Ground-state conditions on ⟨ZZ⟩ for the transverse-field Ising antiferromagnet on the bilayer breathing kagome lattice, J = (0.8, 1, 0.4), h = 2.5

Spins 1/2 with Pauli matrices X, Y, Z sit on the infinite bilayer breathing kagome lattice. Its 2D cell has six sites (A1 to A6), and A2(1,−1) is A2 shifted by (1,−1) cells. Each cell's 15 bonds form three symmetry classes:
class 1, J₁ = 0.8: A1–A2, A1–A3, A2–A3, A4–A5, A4–A6, A5–A6 (in a layer, making triangles)
class 2, J₂ = 1: A1–A2(1,−1), A1–A3(0,−1), A2–A3(−1,0), A4–A5(0,−1), A4–A6(1,−1), A5–A6(1,0) (in a layer, making triangles)
class 3, J₃ = 0.4: A1–A4, A2–A6, A3–A5 (rungs, making dimers)
H = Σ J ZᵢZⱼ − h Σ Xᵢ counts each bond once, with h = 2.5. Bound z₁, the mean of ⟨ZZ⟩ over the class-1 bonds, from both sides, for every periodic state that has the least energy per site, e.

Bounds and ranges are rounded outwards (lower ends down, upper ends up). Widths and percentages come from the printed numbers.

Let z₁, z₂, z₃ be the means of ⟨ZZ⟩ over each class and x that of ⟨X⟩ over the sites. Then e = 0.8 z₁ + z₂ + 0.2 z₃ − 2.5 x. A ground state is stationary, ⟨[H, O]⟩ = 0 for any local O. It is also stable, ⟨P†[H, P]⟩ ≥ 0, as no local operator P can lower its energy (Bratteli–Kishimoto–Robinson). Both conditions are linear in the state, so they survive averaging over symmetries.

Call A1 site 0 and its neighbours A2, A3, A3(0,−1), A2(1,−1), A4 sites 1 to 5. Then
  [H, Z₀]/2i = 2.5 Y₀
  [H, Y₀]/2i = −2.5 Z₀ − 0.8 X₀Z₁ − 0.8 X₀Z₂ − X₀Z₃ − X₀Z₄ − 0.4 X₀Z₅
For P = aZ₀ + ibY₀, stability reads a²(2.5 x) + 2ab(2.5) + b²(2.5 x − 1.6 z₁ − 2z₂ − 0.4 z₃) ≥ 0 for all real a and b. So x > 0 and, since |⟨ZZ⟩| ≤ 1, the determinant gives 2.5 x² + 4x ≥ 2.5. That alone proves x ≥ 0.480.
Stationarity of Y₀Z₁, with equivalent strings merged, is
  −0.8 x + 2.5 ⟨Y₀Y₁⟩ − 2.5 z₁ − 0.8 ⟨X₀Z₁Z₂⟩ − ⟨X₀Z₁Z₃⟩ − ⟨X₀Z₁Z₄⟩ − 0.4 ⟨X₀Z₁Z₅⟩ = 0.

Any state bounds e from above. These repeat a unit along the given cell vectors, perhaps with commuting or disjoint gates on top, so that interval arithmetic can evaluate them on the infinite lattice.
optimized unit | repeated by | e ≤
six unentangled spins | (1,0) (0,1) | −2.5 + 10⁻⁶
six spins with 15 commuting gates exp(−iθSᶻSᶻ), one a bond, in local axes | (1,0) (0,1) | −2.6394
two 12-site clusters | (2,−2) (1,1) | −2.6070
two 12-site clusters joined by six 4-site gates | (2,−2) (1,1) | −2.6378

The matrix ⟨P†Q⟩ over any list of operators is positive semidefinite in every state. A ground state averaged over symmetries keeps its energy, so entries can be equated under translations and 12 point operations, and many vanish or coincide by spin symmetries and time reversal. Optimizing over the remaining entries, or moments, is a semidefinite program, whose dual certificate is verified in interval arithmetic. The list is centred on A1, with 1 included, and reach is the sum of an operator's sites' distances from the centre, in bonds. This positivity uses X, Y, Z to reach 2 (54); H's own bond strings to reach 2 (7); other Pauli strings on bonds to reach 1 (40); products of spins two steps apart to reach 2 (180). Stability uses X, Y, Z to reach 1 (18); bond strings to reach 1 (45). The equations come from those short products O of two listed operators whose commutator needs no new moment. Each row minimizes and maximizes z₁, and also e where no trial energy is assumed.
row | constraints | moments | equations | z₁ | width, of the possible 2 | e | seconds for z₁
1 | positivity, and e at most the unentangled state's | 1464 | 0 | −0.287 to 0.093 | 19% | ≥ −2.6510 | 6
2 | positivity, and e at most the best trial state's | 1464 | 0 | −0.187 to −0.080 | 5.4% | ≥ −2.6510 | 5
3 | positivity and stationarity, with no trial state | 1464 | 41 | −0.334 to 0.804 | 57% | −2.6510 to 2.8247 | 3
4 | row 3, and stability for P on one site | 1464 | 41 | −0.176 to −0.068 | 5.4% | −2.6510 to −2.5076 | 5
5 | row 3, and stability for sums of one-site operators | 1464 | 41 | −0.151 to −0.115 | 1.8% | −2.6510 to −2.6136 | 6
6 | row 5, with bond strings in those sums | 1464 | 41 | −0.138 to −0.123 | 0.75% | −2.6510 to −2.6435 | 6
7 | row 6 without stationarity | 1464 | 0 | −0.144 to −0.121 | 1.2% | −2.6510 to −2.6431 | 7
8 | row 6, and e at most the best trial state's | 1464 | 41 | −0.138 to −0.123 | 0.75% | ≥ −2.6510 | 7
9 | row 8 with longer lists | 3148 | 229 | −0.135 to −0.128 | 0.35% | ≥ −2.6498 | 76

Row 9 takes H's own bond strings to reach 4 (29); other Pauli strings on bonds to reach 2 (56); three-spin products to reach 2 (270) for positivity and X, Y, Z to reach 2 (54) for stability. The trial energy alone (row 2) leaves a window of 0.107, stability and stationarity alone (row 6) leave 0.015, and together (row 8) they leave 0.015. With no wavefunction at all, the conditions prove e ≤ −2.6435, which beats every trial state here.

The rows' certificates aren't printed. Row 9 gives the best lower bound on e, and row 6 the best upper one. So −2.6498 ≤ e ≤ −2.6435, which is 0.1435 to 0.1498 below the unentangled state's −2.5.
The result is −0.135 ≤ z₁ ≤ −0.128, from row 9. The unentangled state has 0.000, which is ruled out, and the best trial state has −0.117, which is ruled out. Row 8 also bounds other symmetry-averaged means:
mean | proved range
z₂ | −0.158 to −0.146
z₃ | −0.124 to −0.085
x | 0.942 to 0.953
ZZ on A1–A5 (2 steps apart) | 0.013 to 0.051
ZZ on A1–A5(0,−1) (2 steps apart) | 0.020 to 0.052
ZZ on A1–A1(1,0) (3 steps apart) | −0.103 to 0.073

At other fields, row 6 needs no trial state to give:
h | z₁ | e | width of e's range, relative to its lower end
1 | −0.299 to −0.177 | −1.3324 to −1.2308 | 7.6%
1.5 | −0.230 to −0.164 | −1.7386 to −1.6973 | 2.4%
2 | −0.172 to −0.142 | −2.1847 to −2.1685 | 0.74%
3 | −0.117 to −0.108 | −3.1278 to −3.1238 | 0.13%
3.5 | −0.101 to −0.096 | −3.6110 to −3.6086 | 0.066%
4.5 | −0.081 to −0.078 | −4.5880 to −4.5869 | 0.024%